Casimir bounds for Fe₃Ni₂ as a bow tie

Sites 1, 4, 5 are Fe³⁺ (s = 5/2); sites 2, 3 are Ni²⁺ (s = 1). H = Σ J Sᵢ·Sⱼ over 6 bonds (model values, cm⁻¹):
J = 40 on 1–5, 4–5
J = 30 on 1–2, 1–3, 1–4
J = 12 on 2–3
Bound E₀, the lowest of its 1944 energies, by splitting H into solvable pieces.

Bounds are rounded outwards (lower ones down, upper ones up). Gaps, the slack and its shares come from the printed numbers.

If H is a sum of pieces, E₀ is at least the sum of their lowest eigenvalues. S(A) sums the spins on the sites A, so S(A)² = Σ s(s+1) + 2Σ Sᵢ·Sⱼ. Two such spins of sizes a and b, coupled to c (written a ⊗ b → c), have S(A)·S(B) = [c(c+1) − a(a+1) − b(b+1)]/2. Images are under (2 3).

Minimizing each bond, E₀ ≥ −2×30×1×(5/2 + 1) − 30×(5/2)×(5/2 + 1) − 2×40×(5/2)×(5/2 + 1) − 12×1×(1 + 1) = −1196.5. That would need S₁·S(2,3,4,5) = −2×3.5 − 2×8.75 = −24.5, below its minimum −20.

A star is a site with some of its neighbours. A linear program shares the couplings among stars:
  15 S₁·S(2,3,4,5) ≥ −15×(5/2)×(7 + 1) = −300
  9 S₁·S(2,3) ≥ −9×2×(5/2 + 1) = −63
  6 S₂·S(1,3) ≥ −6×1×(7/2 + 1) = −27; likewise S₃·S(1,2)
  15 S₄·S(1,5) ≥ −15×(5/2)×(5 + 1) = −225
  25 S₅·S(1,4) ≥ −25×(5/2)×(5 + 1) = −375
Pairs in several pieces get their full J: 15 + 9 + 6 = 30 on 1–2; 2×15 = 30 on 1–4; 25 + 15 = 40 on 1–5, 4–5; 2×6 = 12 on 2–3 (and pairs equivalent by symmetry). So E₀ ≥ −300 − 63 − 2×27 − 225 − 375 = −1017. No weights do better: ⟨Sᵢ·Sⱼ⟩ = −3.5 on 1–2, 1–3; −6.5 on 1–4, 1–5; −1 on 2–3; −8.5 on 4–5 obeys all such inequalities at this energy. But it makes S(1,4,5)² = 26.25 + 2×(−2×6.5 − 8.5) = −16.75, below its minimum 0.75.

Adding triangles:
  18 S₁·S(2,3) ≥ −18×2×(5/2 + 1) = −126
  6 S(1,2,3)² ≥ 6×(1/2)×(3/2) = 4.5
  15 S(1,4,5)² ≥ 15×(1/2)×(3/2) = 11.25
  10 S₅·S(1,4) ≥ −10×(5/2)×(5 + 1) = −150
Pairs in several pieces get their full J: 18 + 12 = 30 on 1–2; 30 + 10 = 40 on 1–5, 4–5. Subtract the squares' s(s+1) terms, 51×8.75 + 12×2 = 470.25. So E₀ ≥ −126 + 4.5 + 11.25 − 150 − 470.25 = −730.5.

S(A)², S(B)² and S(A)·S(B) commute, so mixed pieces are solvable too, bonded or not:
  18 S₁·S(2,3,4,5) + 5.6 S(2,3,4,5)² is least at 5/2 ⊗ 4 → 3/2: 18×(−12.5) + 5.6×20 = −113
  12 S(1,5)·S(2,3,4) + 11 S(1,5)² + 2.8 S(2,3,4)² is least at 2 ⊗ 7/2 → 3/2: 12×(−9) + 11×6 + 2.8×15.75 = 2.1
  −16.8 S(2,3)·S(4,5) − 2.4 S(2,3)² + 8.4 S(4,5)² is least at 2 ⊗ 2 → 4: −16.8×4 − 2.4×6 + 8.4×6 = −31.2
  −6.4 S₂·S₅ ≥ −6.4×1×(5/2) = −16; likewise S₃·S₅
Pairs in several pieces get their full J: 18 + 12 = 30 on 1–2, 1–4; 22 + 18 = 40 on 1–5; 11.2 + 5.6 − 4.8 = 12 on 2–3; 11.2 + 5.6 − 16.8 = 0 on 2–4; 12 + 11.2 − 6.4 − 16.8 = 0 on 2–5; 16.8 + 12 + 11.2 = 40 on 4–5 (and pairs equivalent by symmetry). Subtract the squares' s(s+1) terms, 52.8×8.75 + 12×2 = 486. So E₀ ≥ −113 + 2.1 − 31.2 − 2×16 − 486 = −660.1.

Any state's mean energy bounds E₀ from above. A collinear state with 2, 3, 5 down frustrates 1–4, 2–3 and gives −2×250 − 2×75 + 12 + 187.5 = −450.5. In a coupled state Sᵢ acts as gᵢS(A) (projection theorem), with g = 1 at first. Joining A to B adds the energy K times the product S(A)·S(B), where K = Σ J gᵢgⱼ over the bonds between them:
  Align S(2,3) to 2: g = 1/2, inner bonds 12×1 = 12.
  S₄ with S₅, 5/2 ⊗ 5/2 → 2: product (6 − 8.75 − 8.75)/2 = −5.75, K = 40, energy −230; g scales by 1/2 and 1/2.
  S(2,3) with S(4,5), 2 ⊗ 2 → 4: product (20 − 6 − 6)/2 = 4, K = 0, energy 0; g scales by 1/2 and 1/2.
  S₁ with S(2,3,4,5), 5/2 ⊗ 4 → 3/2: product (3.75 − 8.75 − 20)/2 = −12.5, K = 3×30×(1/4) + 40×(1/4) = 32.5, energy −406.25.
So E₀ ≤ 12 − 230 − 406.25 = −624.25, with S = 3/2.

method | certified E₀ | relative gap to −633.92
6 bonds | ≥ −1196.50 | 89%
+ 15 stars | ≥ −1017.00 | 60%
+ 2 triangles | ≥ −730.50 | 15%
5 pieces as above | ≥ −660.10 | 4.1%
best mixed pieces found (<0.1 s) | ≥ −659.92 | 4.1%
SDP, ⟨O†O⟩ ≥ 0 for O linear in the spins (7 moments, <0.1 s) | ≥ −722.84 | 14%
SDP, O quadratic (41 moments, <0.1 s) | ≥ −637.87 | 0.62%
collinear | ≤ −450.50 | 29%
coupled | ≤ −624.25 | 1.5%
diagonalization (blocks ≤ 42, <0.1 s) | −633.93 to −633.92 | 0

Uncertified ⟨Sᵢ·Sⱼ⟩, averaged over images, in the ground state (coupled state in brackets): −3.11 (−3.13) on 1–2, −1.00 (−3.13) on 1–4, −4.85 (−3.13) on 1–5, 1.00 (1.00) on 2–3, −5.88 (−5.75) on 4–5. The last split's slack, −633.92 + 660.1 = 26.18, divides among its pieces by how far their means in that state (from unrounded correlations) exceed their minima:
piece | mean | minimum | share with images
−6.4 S₂·S₅ | −9.2 | −16 | 52%
12 S(1,5)·S(2,3,4) + 11 S(1,5)² + 2.8 S(2,3,4)² | 9.0 | 2.1 | 26%
18 S₁·S(2,3,4,5) + 5.6 S(2,3,4,5)² | −110.1 | −113 | 11%
−16.8 S(2,3)·S(4,5) − 2.4 S(2,3)² + 8.4 S(4,5)² | −28.4 | −31.2 | 11%

Diagonalization finds S = 3/2 for the ground state. It puts other total spins, led by 1/2, above −628.59, so at least 5.33 cm⁻¹ higher.